How much charge puts BH⁵⁺'s 1sσ level at −12.5?

An electron in ℝ³ has H = −½Δ − λ(5/r_A + 1/r_B) in atomic units, with A and B fixed 0.4 apart. 1sσ is the lowest level with axial angular momentum 0. We enclose the coupling λ at which its energy is −12.5.

Bounds are rounded outwards (lower ones down, upper ones up), and the denominator ⟨P·WP⟩ is rounded down. Gaps come from the printed bounds.

Put ξ = (r_A+r_B)/0.4, η = (r_B−r_A)/0.4 and ψ = e^(−ξ)P(ξ,η). Times 2r_Ar_B, the equation becomes LP = λWP, with W = 2.4ξ + 1.6η ≥ 0.8 and
LP = −(ξ²−1)(P_ξξ − 2P_ξ) − 2ξ(P_ξ − P) − (1−η²)(P_ηη − P) + 2ηP_η.
L is symmetric for the weight e^(−2ξ), under which ξ and η are independent, with ⟨ξ⟩ = 3/2, ⟨ξ²⟩ = 5/2, ⟨η²⟩ = 1/3, ⟨η⁴⟩ = 1/5, ⟨η⁶⟩ = 1/7, ⟨η⁸⟩ = 1/9 and ⟨η¹⁰⟩ = 1/11.

λ is the lowest eigenvalue of this problem, and Temple's bound needs a floor ρ under the second. The values of 1/λ are the eigenvalues of the attraction relative to −½Δ + 12.5. For one charge Z they are (1/5)Z times 1 (once), 1/2, 1/3, …, from hydrogen's levels at m = 0. By Weyl's inequality, the sum's second is at most A's second plus B's first. So 1/λ₂ ≤ (1)(1/2) + (1/5)(1), and ρ = 10/7 will do. Adding the two top ones already gives λ ≥ 5/6.

L acts as
L(1) = 1 + 2ξ − η²,
L(η) = 3η + 2ξη − η³,
L(η²) = −2 + 7η² + 2ξη² − η⁴,
L(η³) = −6η + 13η³ + 2ξη³ − η⁵,
so P = 8 + 6η + 3η² + η³ has LP = 2 + 16ξ + 12η + 12ξη + 13η² + 6ξη² + 7η³ + 2ξη³ − 3η⁴ − η⁵ and WP = 19.2ξ + 12.8η + 14.4ξη + 9.6η² + 7.2ξη² + 4.8η³ + 2.4ξη³ + 1.6η⁴.
Then ⟨P·LP⟩/⟨P·WP⟩ ≈ 378.2413/416.0457, the mean, is between 0.90913 and 0.90914, so λ ≤ 0.90914. The residual f = LP − 0.91WP is
2 − 1.472ξ + 0.352η − 1.104ξη + 4.264η² − 0.552ξη² + 2.632η³ − 0.184ξη³ − 4.456η⁴ − η⁵.
Averaged over η, f² is about 7.3414 − 9.6527ξ + 3.2618ξ², and its exact coefficients give ⟨f²⟩ ≤ 1.02. The variance is at most ⟨f²/W⟩/⟨P·WP⟩, and W ≥ 0.8 puts that under 1.02/(0.8×416.0457) ≤ 0.00307. Temple's bound, mean − variance/(ρ − mean), is λ ≥ 0.90913 − 0.00307/(10/7 − 0.90914) ≥ 0.9032.

Goerisch's device recovers what W ≥ 0.8 wastes: for any polynomial w, ⟨f²/W⟩ ≤ 2⟨fw⟩ − ⟨Ww²⟩ + ⟨(f−Ww)²⟩/0.8. From 1.28 at w = 0, the best w of degrees (0,1) in ξ and η gives 1.14 (λ ≥ 0.90385), (1,2) gives 0.477 (λ ≥ 0.90692), (1,4) gives 0.356 (λ ≥ 0.90748), (2,6) gives 0.264 (λ ≥ 0.90790) and (4,8) gives 0.242 (λ ≥ 0.90801).

At w = 0, dropping any term but the 8 from 8 + 6η + 3η² + η³ leaves [0.220, 0.998] without 6η, [0.689, 0.924] without 3η² and [0.884, 0.911] without η³.

Lehmann's method maximizes Temple's bound over all P of given degrees in ξ and η, still with ρ = 10/7. The small w has the same degrees as P, and the large w, which the gap refers to, one more in ξ and two more in η. Each row raises whichever degree turns out to help more.
degrees | λ ≥ (small w) | λ ≥ (large w) | λ ≤ | gap/λ | time
(0,0) | 0.240 | 0.775 | 1.019 | 27% | 2 ms
(0,1) | 0.796 | 0.881 | 0.922 | 4.5% | 3 ms
(0,2) | 0.8946 | 0.9047 | 0.9097 | 0.55% | 4 ms
(0,3) | 0.9044 | 0.9078 | 0.9091 | 0.14% | 6 ms
(1,3) | 0.90801 | 0.90850 | 0.90877 | 0.030% | 20 ms
(1,4) | 0.90839 | 0.90863 | 0.90875 | 0.013% | 20 ms
(2,4) | 0.908681 | 0.908718 | 0.908738 | 0.0022% | 50 ms
(3,4) | 0.9087199 | 0.9087308 | 0.9087369 | 0.00067% | 90 ms
(3,5) | 0.9087283 | 0.9087337 | 0.9087367 | 0.00033% | 0.1 s

By scaling, charges 5 and 1 at the distance 0.4λ have the energy (−12.5)/λ². By the virial theorem, distance times energy falls as they part, so BH⁵⁺ at 0.4 has 1sσ below (−12.5)/0.908737 ≤ −13.75.